Exactly solvable pieces for the mixed-spin (1, 2) Heisenberg model on the hexagonal pyrochlore lattice, J = (1/3, 1)

Spins 1 (A sites) and 2 (B sites) sit on the infinite hexagonal pyrochlore lattice (corner-sharing tetrahedra on the sites of hexagonal diamond). Its 3D cell has eight sites (A1 to A6, B1, B2), and A2(1,1,0) is A2 shifted by (1,1,0) cells. Each cell's 24 bonds form two symmetry classes:
class 1, J₁ = 1/3: A1–A2, A1–A2(1,1,0), A1–A3, A1–A3(1,0,0), A2–A3, A2–A3(0,−1,0), A4–A5, A4–A5(0,1,0), A4–A6, A4–A6(1,1,0), A5–A6, A5–A6(1,0,0) (making sheets)
class 2, J₂ = 1: A1–B1(1,0,0), A1–B2, A2–B1(0,−1,0), A2–B2, A3–B1, A3–B2, A4–B1, A4–B2(0,1,1), A5–B1, A5–B2(0,0,1), A6–B1, A6–B2(−1,0,1) (making a connected net)
H = Σ J Sᵢ·Sⱼ counts each bond once, with ħ = 1. Bound the ground-state energy per site, e.

Decimal bounds are rounded outwards (lower ones down, upper ones up). Gaps and percentages come from the printed numbers.

Let cₖ be the mean of ⟨S·S⟩ over class k. The classes have 3/2 and 3/2 bonds per site, so e = (1/2)c₁ + (3/2)c₂. An operator inequality on a small piece, averaged over its symmetry copies, constrains c₁ and c₂ in any state. Minimizing e under such constraints gives a lower bound. A piece's sites are numbered as listed, and a sum of spins shares its letter with its quantum number.

Single bonds allow −2 ≤ c₁ ≤ 1 for spins 1 and 1 and −3 ≤ c₂ ≤ 2 for spins 1 and 2, so e ≥ −11/2, with the optimum c = (−2, −3).

Stars.
(a) On the six-arm star {B1, A3, A4, A5, A6, A1(−1,0,0), A2(0,1,0)}, K = S₂+…+S₇ and T = S₁+K give S₁·K = (1/2)T(T+1) − (1/2)K(K+1) − 3, with minimum −14 at (K, T) = (6, 4) (next −12 at (5, 3), then −10 at (4, 2)). Its six bonds of class 2 give 6c₂ ≥ −14, which the last optimum's −18 violates.
(b) On the six-arm star {A1, A2, A3, A3(1,0,0), A2(1,1,0), B2, B1(1,0,0)}, K = S₂+…+S₇ and T = S₁+K give S₁·K = (1/2)T(T+1) − (1/2)K(K+1) − 1, with minimum −9 at (K, T) = (8, 7) (next −8 at (7, 6), then −7 at (6, 5)). Its bonds 1–2, 1–3, 1–4, 1–5 (class 1) and 1–6, 1–7 (class 2) give 4c₁ + 2c₂ ≥ −9, which the last optimum's −14 violates.
By (a) and (b), e = (5/24)(6c₂) + (1/8)(4c₁ + 2c₂) ≥ −35/12 − 9/8 = −97/24, now at c = (−13/12, −7/3).

Simplices.
(c) On the tetrahedron {A1, A2, A3, B2}, T = S₁+S₂+S₃+S₄ gives S₁·S₂ + S₁·S₃ + S₁·S₄ + S₂·S₃ + S₂·S₄ + S₃·S₄ = (1/2)T(T+1) − 6, with minimum −6 at T = 0 (next −5 at 1, then −3 at 2). Its bonds 1–2, 1–3, 2–3 (class 1) and 1–4, 2–4, 3–4 (class 2) give 3c₁ + 3c₂ ≥ −6, which the last optimum's −41/4 violates.
By (a) and (c), e = (1/6)(6c₂) + (1/6)(3c₁ + 3c₂) ≥ −7/3 − 1 = −10/3, now at c = (1/3, −7/3).

Complete multipartite pieces.
(d) On the square {A1, A2, A3, B2} (opposite corners first), K = S₁+S₂, L = S₃+S₄ and T = K+L give K·L = (1/2)T(T+1) − (1/2)L(L+1) − (1/2)K(K+1), with minimum −8 at (K, L, T) = (2, 3, 1) (next −6 at (2, 2, 0) and (2, 3, 2)). Its bonds 1–3, 2–3 (class 1) and 1–4, 2–4 (class 2) give 2c₁ + 2c₂ ≥ −8, which the last optimum's −4 satisfies.
They gain nothing, as c = (1/3, −7/3) still satisfies the one inequality kept for these pieces.

Pieces with weighted inner bonds.
(e) On the 7-site piece {B1, A5, A1(−1,0,0), A3, A2(0,1,0), A4, A6}, K = S₄+S₅, L = S₆+S₇, M = S₂+S₃+K+L and T = S₁+M give S₁·M + S₆·S₇ + S₄·S₅ = (1/2)T(T+1) − (1/2)M(M+1) + (1/2)L(L+1) + (1/2)K(K+1) − 7, with minimum −12 at (K, L, M, T) = (1, 1, 4, 2), (1, 2, 5, 3) and (2, 2, 6, 4) (next −11 at (0, 1, 3, 1) and (0, 2, 4, 2)), up to swapping like groups of sites. Its bonds 4–5, 6–7 (class 1) and 1–2, 1–3, 1–4, 1–5, 1–6, 1–7 (class 2) give 2c₁ + 6c₂ ≥ −12, which the last optimum's −40/3 violates.
By (e), e = (1/4)(2c₁ + 6c₂) ≥ −3, now at c = (1, −7/3).

Trial states give upper bounds.
Put B1 and B2 down and A1, A2, A3, A4, A5 and A6 up in every cell. Then 0 of 12 and 12 of 12 bonds are antiparallel, so c = (1, −2) and e ≤ −5/2 = −2.5.
On each antiparallel bond, with i up and j down, now apply exp(−2iθ SˣᵢSʸⱼ), and write s = sin θ, u = cos θ. These gates commute, and a partner of spin S shortens a site's mean spin by u^(2S). Summing 2S over a site's partners gives m = 8 (A1, A2, A3, A4, A5, A6) and 12 (B1, B2). With g = uᵐ⁻¹, a gated bond's ⟨S·S⟩ is multiplied by gᵢgⱼ + s(gᵢ + gⱼ), and any other's by u^(2S) for each partner that its ends don't share:
  c₁ = u⁸
  c₂ = −2u¹⁸ − 2su⁷ − 2su¹¹
At s = 0.11, c ≈ (0.952471, −2.209024) and e ≤ −2.8373.

Each row keeps the pieces above it, except in the last column. Gaps run from the exact fractions above to the −2.8373 of the gated state, relative to its magnitude.
pieces added | inequalities kept for these pieces (the strongest for each left side) | e ≥ | gap | e ≥ from these and single bonds
single bonds | 4 | −5.5000 | 94% | −5.5000
stars | 6 | −4.0417 | 42% | −4.0417
simplices | 3 | −3.3334 | 17% | −4.0000
complete multipartite pieces | 1 | −3.3334 | 17% | −5.0000
pieces with weighted inner bonds | 74 | −3.0000 | 5.7% | −3.0000
The last column also rests on:
  for simplices, e = c₂ + (1/6)(3c₁ + 3c₂) ≥ −3 − 1 = −4
  for complete multipartite pieces, e = c₂ + (1/4)(2c₁ + 2c₂) ≥ −3 − 2 = −5
Of the inequalities kept in all rows together, 79 aren't printed above, as no bound in the table needs them.

So −3.0000 ≤ e ≤ −2.8373. With e ≤ −2.8373, the inequalities above force c₁ ≥ −0.163; −2.334 ≤ c₂ ≤ −1.837.

Varying J₁ alone also uses:
  9c₁ + 3c₂ ≥ −9, from weights 3 (2–3, 2–4, 3–4) and 1 (1–2, 1–3, 1–4) on the tetrahedron {B1, A3, A1(−1,0,0), A2(0,1,0)}
  6c₁ + 6c₂ ≥ −10, from weights 1 (1–2, 1–3, 1–4, 1–5, 1–6, 1–7, 2–3, 2–4, 3–4, 5–6, 5–7, 6–7) on the 7-site piece {B1, A3, A1(−1,0,0), A2(0,1,0), A4, A5, A6}
  10c₁ + 8c₂ ≥ −14, from weights 2 (1–2, 1–3, 1–4, 1–5, 1–6, 1–7) and 1 (2–3, 2–4, 3–4, 5–6, 5–7, 6–7) on the 7-site piece {A1, A2, A3, B2, A3(1,0,0), A2(1,1,0), B1(1,0,0)}
  12c₁ + 18c₂ ≥ −30, from weights 3 (1–2, 1–3, 1–4, 1–5, 1–6, 1–7) and 2 (2–3, 2–4, 3–4, 5–6, 5–7, 6–7) on the 7-site piece {B1, A3, A1(−1,0,0), A2(0,1,0), A4, A5, A6}
The bound is then a broken line:
J₁ | optimal c | e ≥
0 to 2/3 | (1, −7/3) | −7/2 + (3/2)J₁
2/3 to 1 | (0, −5/3) | −5/2
1 to 5/4 | (−1/3, −4/3) | −2 − (1/2)J₁
5/4 to 2 | (−5/7, −6/7) | −9/7 − (15/14)J₁